Weighted clusters for the transverse-field Ising ferromagnet on the star lattice with centred dodecagons, J = (−0.8, −0.2, −1), h = 2

Spins 1/2 with Pauli matrices X, Y, Z sit on the infinite star lattice with centred dodecagons. Its 2D cell has seven sites (A, B1 to B6), and B5(1,−1) is B5 shifted by (1,−1) cells. Each cell's 21 bonds form three symmetry classes:
class 1, J₁ = −0.8: B1–B2, B1–B3, B2–B3, B4–B5, B4–B6, B5–B6 (making triangles)
class 2, J₂ = −0.2: B1–B5(1,−1), B2–B4, B3–B6(1,0) (making dimers)
class 3, J₃ = −1: A–B1(0,1), A–B1(−1,1), A–B2, A–B2(0,1), A–B3, A–B3(−1,1), A–B4, A–B4(0,1), A–B5, A–B5(1,0), A–B6(1,0), A–B6(0,1) (spokes, making a connected net)
H = Σ J ZᵢZⱼ − h Σ Xᵢ counts each bond once, with h = 2. Bound the ground-state energy per site, e.

Bounds are rounded outwards (lower ones down, upper ones up). Gaps and percentages come from the printed numbers.

Let z₁, z₂, z₃ be the means of ⟨ZZ⟩ over each class and x(A), x(B) those of ⟨X⟩ over each letter's sites. Then e = −(24/35)z₁ − (3/35)z₂ − (12/7)z₃ − (2/7)x(A) − (12/7)x(B). A site's X term anticommutes with its half of its bonds, of norm 6 at an A site and 1.9 at a B site. Their squares add, so e ≥ −(1/7)√(2² + 6²) − (6/7)√(2² + 1.9²) ≥ −3.2681.

Any state bounds e from above. These repeat a unit along the given cell vectors, perhaps with commuting or disjoint gates on top, so that interval arithmetic can evaluate them on the infinite lattice.
optimized unit | repeated by | e ≤
seven unentangled spins | (1,0) (0,1) | −2.9476
seven spins with 21 commuting gates exp(−iθSᶻSᶻ), one a bond, in local axes | (1,0) (0,1) | −2.9508
one 14-site cluster | (1,0) (1,−2) | −2.9505
two 14-site clusters joined by four 4-site gates | (2,−4) (1,0) | −2.9507

For Anderson's cluster bound, spread one cell's total couplings, −4.8 for z₁, −0.6 for z₂, −12 for z₃, −2 for x(A) and −12 for x(B), over the matching terms in a cluster, to make an operator W. Averaged over its symmetry copies, ⟨W⟩ = 7e in the ground state, so e ≥ λ/7 for its lowest eigenvalue λ. The weights can be tuned, and other terms added with weights that cancel over equivalent places, since neither changes that average. These are five of 38 clusters tried with tuned weights, each the best trade-off of bound and simplicity in its size range, except II, picked as a weaker contrast:
I, B1 with its five neighbours: B1, B5(1,−1), B2, B3, A(0,−1), A(1,−1)
II, a class-1 bond with four of its six neighbours: B1, B2, B4, B5(1,−1), A, A(1,−1)
III, a class-2 bond with its six neighbours: B1, B5(1,−1), A(0,−1), A(1,−1), B2, B3, B4(1,−1), B6(1,−1)
IV, a triangle with six of its 13 neighbours and two further sites: A, B1(0,1), B5(1,0), B2(0,1), B6(1,0), B3(0,1), B4(1,0), B3, B4(0,1), A(0,1), A(1,−1)
V, A with its twelve neighbours: A, B2, B3, B4, B5, B1(0,1), B2(0,1), B4(0,1), B5(1,0), B6(1,0), B6(0,1), B1(−1,1), B3(−1,1)

The table has certified lower bounds on e, with the number of free weights in brackets. The gap is from a row's best bound to the best trial state's energy, relative to that energy's magnitude, 2.9508.
cluster | sites | bonds by class | equal weights | tuned weights | added pair terms | added three-site terms | gap | seconds
I | 6 | 3+1+6 | −2.9727 | −2.9588 (5) | −2.9582 (11) | −2.9581 (29) | 0.25% | 0.3
II | 6 | 1+2+4 | −3.0276 | −2.9700 (2) | −2.9691 (4) | −2.9691 (6) | 0.62% | 0.2
III | 8 | 6+1+8 | −2.9757 | −2.9545 (3) | −2.9541 (7) | −2.9541 (18) | 0.11% | 0.5
IV | 11 | 6+3+12 | −2.9682 | −2.9527 (12) | −2.9519 (46) | not run | 0.037% | 8
V | 13 | 6+6+12 | −2.9550 | none free | none free | not run | 0.14% | 2
On IV, tuned weights close 89% of the gap from −2.9682 and added pair terms 4.6%.

Number the sites of I from 1 to 6. Each row's terms share its weight evenly.
for | terms | equal weight | mean in a ground state of that W | tuned weight
z₁ | 1–3, 1–4 | −3.2 | 0.765 | −4.4
z₁ | 3–4 | −1.6 | 0.709 | −0.4
z₂ | 1–2 | −0.6 | 0.747 | −0.6
z₃ | 1–5, 1–6 | −4 | 0.883 | −10.2
z₃ | 2–5, 2–6 | −4 | 0.800 | −0.4
z₃ | 3–5, 4–6 | −4 | 0.811 | −1.4
x(A) | 5, 6 | −2 | 0.254 | −2
x(B) | 1 | −3 | 0.415 | −8.3
x(B) | 2 | −3 | 0.574 | −0.4
x(B) | 3, 4 | −6 | 0.555 | −3.3
Equal weights let x(B) be 0.415 on site 1 but 0.574 on the equivalent site 2. Tuning gives these two terms the weights −8.3 and −0.40, and both means become 0.512 in a mixture of the tuned W's lowest states. With these rounded weights, interval Cholesky factorization proves W ≥ −20.7131, so e ≥ −2.9591. The table's −2.9588 comes from a separate certificate, with the weights tuned to seven decimals.

The best lower bound is the table's entry for IV with added pair terms, whose certificate isn't printed. So −2.9519 ≤ e ≤ −2.9508. Quantum Monte Carlo on 1008 sites at temperature 1/10 gives an uncertified −2.9511 ± 0.0007.

Retuning cluster IV, without added terms, at other values of h gives these bounds, beside some of its uncertified means:
h | e ≥ | x(A) | x(B)
0.5 | −2.5154 | 0.04 | 0.13
1 | −2.6040 | 0.09 | 0.26
1.5 | −2.7503 | 0.14 | 0.38
2.5 | −3.2096 | 0.29 | 0.61
3 | −3.5211 | 0.43 | 0.72
4 | −4.2988 | 0.73 | 0.88
Used as a trial state at another h, the original ground state has energy e + (−(1/7)x(A) − (6/7)x(B))(h − 2), which can't be below that row's bound. Since e ≤ −2.9508, h = 2.5 gives (1/7)x(A) + (6/7)x(B) ≤ (−3.2096 + 2.9508)/(−0.5) ≤ 0.518 and h = 1.5 gives (1/7)x(A) + (6/7)x(B) ≥ (−2.7503 + 2.9508)/0.5 ≥ 0.401.